Consistent marginals for the spin-½ XX chain with a field along z

Each site n ∈ ℤ has a spin Sₙ of length ½ (ħ = 1), and

H = Σₙ [SˣₙSˣₙ₊₁ + SʸₙSʸₙ₊₁ − 0.25 Sᶻₙ].

Bound the ground-state energy per site, e, by requiring a cluster's density matrix to look translation invariant.

Gaps and percentages come from the printed, rounded numbers, unless stated otherwise.

On S₁…S₄, sharing each term equally among its copies gives

K = (1/3) (Sˣ₁Sˣ₂ + Sʸ₁Sʸ₂ + Sˣ₂Sˣ₃ + Sʸ₂Sʸ₃ + Sˣ₃Sˣ₄ + Sʸ₃Sʸ₄) − (1/16) (Sᶻ₁ + Sᶻ₂ + Sᶻ₃ + Sᶻ₄),

whose translates add up to H. The lowest sectors of K begin at −0.207 for total Sᶻ = −1 (4 states), −√5/6 ≈ −0.3727 for 0 (6) and −0.332 for 1 (4). So e ≥ −0.3727 (bounds are verified and rounded outwards). Averaged over translations, the true state has the same reduced density matrix (marginal) on S₁S₂S₃ and S₂S₃S₄, and minimizing ⟨K⟩ under that condition raises the bound to −0.3541. To see what matters, each row below requires one more operator to have the same mean on all its copies in the cluster. Each was picked for its gain and simplicity, from up to 13 tried at that step.

operator | copies' means in the previous optimal density matrix | e ≥ | part of the full gain so far
SˣₙSˣₙ₊₁ + SʸₙSʸₙ₊₁ | −0.45, −0.22, −0.45 | −0.3548 | 96%
Sᶻₙ | 0.085, 0.018, 0.018, 0.085 | −0.3541 | 100%

The multipliers of these conditions add terms that cancel between translates. Rounded, they give the certificate

K′ = 0.26 (Sˣ₁Sˣ₂ + Sʸ₁Sʸ₂) + 0.48 (Sˣ₂Sˣ₃ + Sʸ₂Sʸ₃) + 0.26 (Sˣ₃Sˣ₄ + Sʸ₃Sʸ₄) − 0.05 Sᶻ₁ − 0.075 Sᶻ₂ − 0.075 Sᶻ₃ − 0.05 Sᶻ₄.

On ↑↑↓↓, ↑↓↑↓, ↑↓↓↑, ↓↑↑↓, ↓↑↓↑, ↓↓↑↑ the matrix is [[0, 0.24, 0, 0, 0, 0], [0.24, 0, 0.13, 0.13, 0, 0], [0, 0.13, 0.025, 0, 0.13, 0], [0, 0.13, 0, −0.025, 0.13, 0], [0, 0, 0.13, 0.13, 0, 0.24], [0, 0, 0, 0, 0.24, 0]]. The lowest sectors of K′ begin at −0.243 for total Sᶻ = −1, −0.35431 for 0 and −0.351 for 1. So e ≥ −0.3544. The last row's −0.3541 uses the multipliers before rounding, in a separate certificate.

On S₁…S₅, equal shares give −0.3666, and equal marginals on S₁…S₄ and S₂…S₅ give −0.3487.

operator | copies' means in the previous optimal density matrix | e ≥ | part of the full gain so far | lost if only this row is dropped (from unrounded values)
SᶻₙSᶻₙ₊₁Sᶻₙ₊₂ | −0.078, 0.000, −0.078 | −0.3499 | 93% | 16%
SˣₙSˣₙ₊₂ + SʸₙSʸₙ₊₂ | 0.235, 0.207, 0.235 | −0.3493 | 97% | 4%
SᶻₙSˣₙ₊₁Sˣₙ₊₂ + SᶻₙSʸₙ₊₁Sʸₙ₊₂ | −0.072, −0.064, −0.059 | −0.3490 | 98% | 2%

Rounded, the multipliers of these conditions give

K″ = 0.25 (Sˣ₁Sˣ₂ + Sʸ₁Sʸ₂) + 0.25 (Sˣ₂Sˣ₃ + Sʸ₂Sʸ₃) + 0.25 (Sˣ₃Sˣ₄ + Sʸ₃Sʸ₄) + 0.25 (Sˣ₄Sˣ₅ + Sʸ₄Sʸ₅) − 0.05 Sᶻ₁ − 0.05 Sᶻ₂ − 0.05 Sᶻ₃ − 0.05 Sᶻ₄ − 0.05 Sᶻ₅ − 0.1 Sᶻ₁Sᶻ₂Sᶻ₃ + 0.35 Sᶻ₂Sᶻ₃Sᶻ₄ − 0.25 Sᶻ₃Sᶻ₄Sᶻ₅ + 0.05 (Sˣ₁Sˣ₃ + Sʸ₁Sʸ₃) − 0.05 (Sˣ₂Sˣ₄ + Sʸ₂Sʸ₄) − 0.05 (Sᶻ₁Sˣ₂Sˣ₃ + Sᶻ₁Sʸ₂Sʸ₃) + 0.05 (Sᶻ₃Sˣ₄Sˣ₅ + Sᶻ₃Sʸ₄Sʸ₅).

The lowest sectors of K″ begin at −0.34933 for total Sᶻ = −½, −0.34902 for ½ and −0.313 for 3/2. So e ≥ −0.3494. The last row's −0.3490 uses the multipliers before rounding, and the full −0.3487 uses all the conditions, in separate certificates.

Matrix-product states of bond dimension χ give e ≤ −0.322 (χ = 2), −0.3275 (χ = 4), −0.3282 (χ = 8) and −0.3283 (χ = 32). The best product state found has −0.2656, so the correlation energy is about 0.0627. The table's three lower bounds impose no condition, equal means for the terms of H, and equal marginals. The gap from the third to −0.3283 is given relative to the correlation energy.

cluster | states | no condition | terms of H | marginals | gap | time
S₁S₂ | 4 | −0.5 | −0.5 | −0.5 | 274% | 0.4 s
S₁S₂S₃ | 8 | −0.396 | −0.375 | −0.375 | 74% | 0.04 s
S₁…S₄ | 16 | −0.3727 | −0.3541 | −0.3541 | 41% | 0.06 s
S₁…S₅ | 32 | −0.3666 | −0.3487 | −0.3487 | 33% | 0.06 s
S₁…S₆ | 64 | −0.3494 | −0.339 | −0.339 | 17% | 0.09 s
S₁…S₇ | 128 | −0.354 | −0.339 | −0.339 | 17% | 0.2 s
S₁…S₈ | 256 | −0.347 | −0.3349 | −0.33481 | 10% | 2 s

Hence −0.33481 ≤ e ≤ −0.3283. The lower bound comes from the marginals on S₁…S₈, by a separate certificate that is not printed. On S₁…S₈, operators outside H close 1% of the gap left at −0.3349.

uncertified mean | optimum on 4 spins | on 8 | trial state
SˣₙSˣₙ₊₁ + SʸₙSʸₙ₊₁ | −0.349 | −0.313 | −0.308
Sᶻₙ | 0.021 | 0.086 | 0.080

The optimum has entropy 0.42 bits on S₁…S₄ but 1.09 on S₁S₂S₃, a drop that no translation-invariant state can have. On S₁…S₈ the drop is 0.39 bits.

With coefficient g on O = Sᶻₙ, equal marginals within S₁…S₇ and freshly optimized trial states with χ ≤ 16 give:

g | e ≥ | e ≤ | product state | gap | ⟨O⟩ at the optimum | in the trial state
−0.125 | −0.3303 | −0.3207 | −0.2539 | 14% | 0.056 | 0.040
−0.25 | −0.339 | −0.3282 | −0.2656 | 17% | 0.071 | 0.080
−0.375 | −0.3491 | −0.3409 | −0.2852 | 15% | 0.105 | 0.122
−0.5 | −0.3663 | −0.3589 | −0.3125 | 16% | 0.172 | 0.167
−0.75 | −0.4186 | −0.4129 | −0.3906 | 26% | 0.238 | 0.270